⁹⁹Zr in the d5/2–s1/2–d3/2–g7/2 shell model with a contact force

⁹⁹Zr is modelled as nine neutrons outside an inert ⁹⁰Zr core, in the finite basis of the orbits 1d5/2, 2s1/2, 1d3/2 and 0g7/2 at ε = 0, 1.2, 2 and 2.2 MeV. They interact only through the contact force −C b³ δ(r₁ − r₂), for oscillator orbitals of length b, with C = 50 MeV. Bound the ground-state energy E, the lowest of 15,666 levels.

Bounds are rounded outwards (lower ones down, upper ones up). Gaps come from the printed numbers.

Some diagonal elements of the interaction V, in MeV:
s1/2–s1/2, J = 0: −1.60
s1/2–d3/2, J = 1, 2: 0, −0.30
s1/2–g7/2, J = 3, 4: 0, −0.20
d3/2–d3/2, J = 0, 2: −1.17, −0.23
d3/2–g7/2, J = 2…5: −0.54, 0, −0.17, 0
g7/2–g7/2, J = 0, 2, 4, 6: −1.91, −0.46, −0.22, −0.11
Between J = 0 pairs in d5/2, s1/2, d3/2, g7/2, V ≈ [−1.75, −0.65, −1.43, −0.91; −0.65, −1.60, −0.53, −0.46; −1.43, −0.53, −1.17, −0.74; −0.91, −0.46, −0.74, −1.91].

Average over all determinants of (d5/2)⁶ (s1/2)² (d3/2)¹. Pair counts times means of the unrounded V are 15·(−0.350) for d5/2–d5/2, 12·(−0.187) for d5/2–s1/2, 6·(−0.291) for d5/2–d3/2, 1·(−1.600) for s1/2–s1/2 and 2·(−0.187) for s1/2–d3/2. With Σε = 4.4, this centroid gives E ≤ −6.81.

H is the sum over 36 pairs of V + (ε₁ + ε₂)/8, whose lowest eigenvalues are at least −3.772 (J = 0), −1.283 (J = 2), −0.934 (J = 0) and −0.708 (J = 4). So E ≥ 36·(−3.772) ≥ −135.80. By Sasaki's bound one pair state holds at most (9 − 1)/2 = 4 pairs, so filling the multiplets gives E ≥ 4·(−3.772) + 20·(−1.283) + 4·(−0.934) + 8·(−0.708) ≥ −50.15.

Minimizing ⟨H⟩ over two-body density matrices that obey necessary conditions gives a lower bound. Coupled to good angular momentum, the matrix has 94 entries. D, Q and G require ⟨O†O⟩ ≥ 0 for O = aa, a†a† and a†a, and T1 and T2 require ⟨O†O + OO†⟩ ≥ 0 for a†a†a† and a†a†a, in blocks labelled by the rank of O. Where a row's optimum clearly violates a block not yet imposed, one is named.
conditions | blocks, largest size | E ≥ | gap | violated eigenvalue | time
D | 7, 8 | −135.77 | 3146% | G(1): −4.5 | 20 ms
DQ | 14, 8 | −133.50 | 3090% | G(1): −3.5 | 40 ms
DG | 15, 13 | −9.99 | 48% | Q(0): −0.30 | 60 ms
DQG | 22, 13 | −9.77 | 43% | T2(1/2): −0.045 | 0.1 s
+T1 | 31, 28 | −9.74 | 42% | T2(1/2): −0.022 | 0.2 s
+T2 | 41, 89 | −9.55 | 37% | – | 2 s
From above, Hartree–Fock (60 ms) gives −6.84 and diagonalization (15,666 states, 0.7 s) gives −8.03. So −9.55 ≤ E ≤ −8.03 MeV, with the lower bound from the +T2 row, whose own certificate isn't printed. Gaps to that upper bound are shares of 4.06 MeV, the depth of V's lowest eigenvalue.

In the trial state, the DQG certificate's squares make up its gap of 1.74 MeV (G 96%, D 3%, Q 1%). Of its 8 G blocks, these matter most. Listed, from unrounded values, are the lowest eigenvalue at the DQ optimum, the MeV lost if the block is dropped, its squares' value in the trial state, and the main transitions in its leading square.
block | eigenvalue | loss | value | transitions
(1) | −3.50 | 11 | 0.63 | 81% g7/2→g7/2, 8% d3/2→d5/2, 5% d3/2→d3/2
(3) | −3.50 | 1.3 | 0.62 | 74% g7/2→g7/2, 11% g7/2→d3/2, 6% d5/2→d5/2
(2) | −3.50 | 0.064 | 0.34 | 34% s1/2→d5/2, 21% d3/2→s1/2, 13% d5/2→s1/2
(4) | −3.50 | 0.036 | 0.06 | 39% g7/2→d5/2, 35% g7/2→s1/2, 15% g7/2→d3/2
(5) | −3.50 | 0.016 | 0.01 | 46% d5/2→d5/2, 40% g7/2→g7/2, 9% g7/2→d5/2

The orbits' occupations (uncertified), and the number of pairs in the fullest J = 0 state, with I the total spin:
optimum | d5/2 | s1/2 | d3/2 | g7/2 | pairs | ⟨I²⟩
DQ | 3.00 | 1.00 | 2.00 | 3.00 | 36.00 | −572.3
DQG | 5.26 | 1.50 | 1.54 | 0.70 | 1.91 | 0.0
+T1 | 5.25 | 1.49 | 1.54 | 0.72 | 1.95 | 0.0
+T2 | 5.28 | 1.45 | 1.57 | 0.70 | 1.93 | 0.1
Hartree–Fock | 6.00 | 1.99 | 1.02 | <0.001 | 1.00 | 3.8
diagonalization | 5.54 | 1.60 | 1.48 | 0.38 | 1.38 | 3.8
The +T2 optimum is still no state, as an odd number of nucleons has ⟨I²⟩ ≥ 3/4.

Neighbouring nuclei, with the same H, have these two lower bounds and upper bound:
nucleus | DQG | +T2 | E ≤
⁹⁷Zr | −8.30 | −8.12 | −6.56
⁹⁸Zr | −9.10 | −8.90 | −8.85
⁹⁹Zr | −9.77 | −9.55 | −8.03
¹⁰⁰Zr | −10.34 | −10.11 | −10.06
¹⁰¹Zr | −10.83 | −10.58 | −9.09
Removing a neutron from ⁹⁹Zr changes E by −0.87 to 0.70 MeV. E(⁹⁸Zr) + E(¹⁰⁰Zr) − 2E(⁹⁹Zr) is between −2.95 and 0.19, which leaves its sign open.